Bound states of a network with seven attractive vertices and four leads

The wires are AB, AI, BC, DF, EG, FG of length 1; BD, CE, FH, FI, HJ of length 2. Half-infinite leads start at A (two of them), F and G. A continuous ψ has the energy ∫ψ′² + Σαψ(vertex)², with α = −1 at A, D, E, G, H, I and J; α = 0 at B; α = 2 at C and F. Count the levels λ = −κ² below the continuum, and bound them.

Bounds on λ and κ are rounded outwards (lower ones down, upper ones up), and for the supersolution κ coth κℓ is rounded down and κ/sinh κℓ up. Percentages and factors come from the printed bounds, and are rounded up.

For given vertex values, named after the vertices, the least energy is approached with ψ linear on the wires and nearly constant on the leads:

A² + 5B²/2 + 7C²/2 + D²/2 + E²/2 + 5F² + G² + I²/2 − J²/2 − 2AB − 2AI − 2BC − BD − CE − 2DF − 2EG − 2FG − FH − FI − HJ
= −(1/2)(J + H)² + (1/2)(H − F)² + (A − B − I)² + (7/2)(C − 2B/7 − E/7)² + (1/2)(D − B − 2F)² + (3/7)(E − B/3 − 7G/3)² − (4/3)(G + B/4 + 3F/4)² + (3/4)(B − F − 4I/3)² + (5/2)(F − 3I/5)² − (41/15)I².

With three negative squares, there are exactly three negative levels.

Cutting every wire at its midpoint lowers all levels, and forcing ψ = 0 at a vertex's neighbours raises the lowest. Either way, each attractive vertex is left at the centre of a star, whose κ solves one equation.

vertex | cut star | pinned star
A | κ[2 + 2 tanh(κ/2)] = 1, κ ≤ 0.416 | unbound: Σ1/ℓ = 2 ≥ 1
D, E, I | κ[tanh(κ/2) + tanh(κ)] = 1, κ ≤ 0.888 | unbound: Σ1/ℓ = 3/2 ≥ 1
G | κ[1 + 2 tanh(κ/2)] = 1, κ ≤ 0.624 | unbound: Σ1/ℓ = 2 ≥ 1
H | κ[2 tanh(κ)] = 1, κ ≤ 0.772 | unbound: Σ1/ℓ = 1 ≥ 1
J | κ[tanh(κ)] = 1, κ ≤ 1.2 | κ[coth(2κ)] = 1, κ ≥ 0.957

So −1.44 ≤ λ₁ ≤ −0.915.

For given vertex values, the least energy plus κ²∫ψ² is a quadratic form. Its matrix Q has the diagonal α + κ×(leads) + Σκ coth κℓ and the off-diagonals −κ/sinh κℓ. At κ = 1.04, (κ coth κℓ, κ/sinh κℓ) is (1.336, 0.841) for ℓ = 1; (1.072, 0.264) for ℓ = 2. Rounded down and applied to (1, 1, 1, 1, 1, 1, 1, 5, 1, 20), Q gives

A: 3.752×1 − 0.841×(1 + 1) = 2.07
B: 3.744×1 − 0.841×(1 + 1) − 0.264×1 = 1.798
C: 4.408×1 − 0.841×1 − 0.264×1 = 3.303
D: 1.408×1 − 0.264×1 − 0.841×1 = 0.303
E: 1.408×1 − 0.264×1 − 0.841×1 = 0.303
F: 7.856×1 − 0.841×(1 + 1) − 0.264×(5 + 1) = 4.59
G: 2.712×1 − 0.841×(1 + 1) = 1.03
H: 1.144×5 − 0.264×(1 + 20) = 0.176
I: 1.408×1 − 0.841×1 − 0.264×1 = 0.303
J: 0.072×20 − 0.264×5 = 0.12

Such a positive vector with no negative row (a supersolution) makes Q positive semidefinite, so λ₁ ≥ −1.0816. In general Q has one negative pivot for each level below −κ². Take the pivots from A to J.

At κ = 1.03 they are 3.72, 3.53, 4.19, 1.37, 1.38, 7.30, 2.08, 1.12, 1.18, 0.00029, and at 1.029 the negative one is J's −0.00085, so −1.0609 ≤ λ₁ ≤ −1.0588.
At κ = 0.512 they are 2.20, 2.42, 3.37, 0.668, 0.696, 4.64, 0.151, 0.234, −0.050, 0.163, and at 0.511 the negative ones are I's −0.063 and J's −0.033, so −0.2622 ≤ λ₂ ≤ −0.2611.
At κ = 0.389 they are 1.88, 2.19, 3.21, 0.541, 0.582, 3.92, −0.434, 0.176, 0.0027, −1.73, and at 0.388 the negative ones are G's −0.44, I's −0.00069 and J's −0.84, so −0.15133 ≤ λ₃ ≤ −0.15054.

Against those upper bounds, κ² of the deepest cut stars overstates the binding energies by at most 37%, a factor of 3.1 and a factor of 5.3, and the supersolution, with κ set just above the numerical ground state's, overstates the first by at most 2.2%.

With R the inverse of the zero-energy form's matrix, changing one α by −1/Rᵥᵥ makes that form singular, and a level passes through zero.

vertex | α | Rᵥᵥ | the count becomes
A | −1 | −17/41 | 2 for α ≥ 24/17 ≈ 1.41
B | 0 | 15/41 | 4 for α < −41/15 ≈ −2.73
C | 2 | 12/41 | 4 for α < −17/12 ≈ −1.42
D | −1 | 137/41 | 4 for α < −178/137 ≈ −1.30
E | −1 | −38/41 | 2 for α ≥ 3/38 ≈ 0.0789
F | 2 | 11/41 | 4 for α < −19/11 ≈ −1.73
G | −1 | −24/41 | 2 for α ≥ 17/24 ≈ 0.708
H | −1 | 93/41 | 4 for α < −134/93 ≈ −1.44
I | −1 | −15/41 | 2 for α ≥ 26/15 ≈ 1.73
J | −1 | 11/41 | 4 for α < −52/11 ≈ −4.73